5 + 3 unequal charges on the sphere S⁵ with the Coulomb repulsion 1/r

8 classical particles lie on the unit sphere in ℝ⁶: 5 of kind A with charge q = 1 and 3 of kind B with charge q = 6. A pair at chord distance r has the energy qq′ times 1/r. Enclose the lowest total energy E₀.

Bounds are rounded outwards (lower ones down, upper ones up). Unless stated otherwise, gaps come from the printed bounds.

With t = x·y = 1 − r²/2, two unit charges have f(t) = 1/(2 − 2t)^(1/2). The zonal polynomials of S⁵ are P₁ = t, P₂ = (6t² − 1)/5, P₃ = (8t³ − 3t)/5, P₄ = (80t⁴ − 48t² + 3)/35, … By the addition theorem, Σ_ij z_i z_j P_k(t_ij) ≥ 0 for any weights z.

First take z = q. Then any h = Σ c_k P_k ≤ f with c₁, c₂, … ≥ 0 gives E₀ ≥ [529c₀ − 113h(1)]/2, as Σq = 23 and Σq² = 113. That is the Delsarte–Yudin problem for M = 529/113 ≈ 4.681 equal particles. If their low multipoles vanished, a particle's partners would have Σ t^j = M⟨t^j⟩ − 1, with the uniform average ⟨t^j⟩, that is −1, −0.2198, … The best h of degree m touches f at the nodes t of their Gauss or Radau rule, with weights w, and proves 56.5 Σ w f. The table uses the unrounded t and w.
m | t (w) | f(t) | lower bound
1 | −0.272 (3.68) | 0.6271 | 130.42

A single h touches f at the same t for all pairs, whatever their charges. Instead give pairs of the kinds a and b their own h_ab = c_ab + Σ G_k[a, b] P_k ≤ f. If the matrices G_k are positive semidefinite, each multipole term T_k = ½ Σ_ij q_i q_j G_k[a_i, a_j] P_k(t_ij) is nonnegative, and E is a constant plus Σ_pairs qq′(f − h_ab) + Σ T_k. A certificate of degree 2, checked in interval arithmetic, is
h_AA = 0.73477 + 0.4166 P₁ + 0.1817 P₂
h_AB = 0.70861 + 0.2982 P₁ + 0.0261 P₂
h_BB = 0.68301 + 0.2135 P₁ + 0.0038 P₂
The G_k pass an exact positivity test, with determinants 2.1×10⁻⁵, 9.3×10⁻⁶. The constant is qq′c_ab for each pair, less ½q² Σ_k G_k[a, a] for each particle:
E₀ ≥ 10 × 0.73477 + 90 × 0.70861 + 108 × 0.68301 − 2.5 × 0.5983 − 54 × 0.2173 = 131.65773.

Semidefinite programs give the best certificates. The middle columns are the dual optimum's nearest shell with at least 0.05 partners, as t (partners), and are uncertified.
degree | A around A | A around B | B around B | lower bound | seconds
1 | 0.123 (4) | −0.119 (5) | −0.428 (2) | 131.599 | 0.09
2 | 0.219 (3.98) | −0.143 (5) | −0.417 (2) | 131.662 | 0.1
3 | 0.218 (3.98) | −0.143 (5) | −0.417 (2) | 131.662 | 0.2
6 | 0.219 (3.98) | −0.143 (5) | −0.417 (2) | 131.662 | 0.3
12 | 0.218 (3.98) | −0.143 (5) | −0.417 (2) | 131.662 | 0.5

The best of 800 numerical descents has its nearest pairs in these ranges (up to four in a row).
pairs | t (partners) | energy of all such pairs
A around A | 0.28 (2.4), −0.03 (1.2), −0.48 (0.4) | 7.686
A around B | −0.11 to −0.12 (5) | 60.219
B around B | −0.43 (2) | 63.873
So 131.662 ≤ E₀ ≤ 131.778. Relative to the correlation energy (the 29.65 saved over random positions), the gap is 4.6% with a single h of degree 1, and with matrices 0.60% at degree 1, 0.39% at 2, 0.39% at 3, 0.39% at 6 and 0.39% at 12.

From unrounded values, the last gap comes from f − h on AA pairs (63%), T₂ (25%), f − h on AB pairs (9%) and other terms, each no larger (3% in all).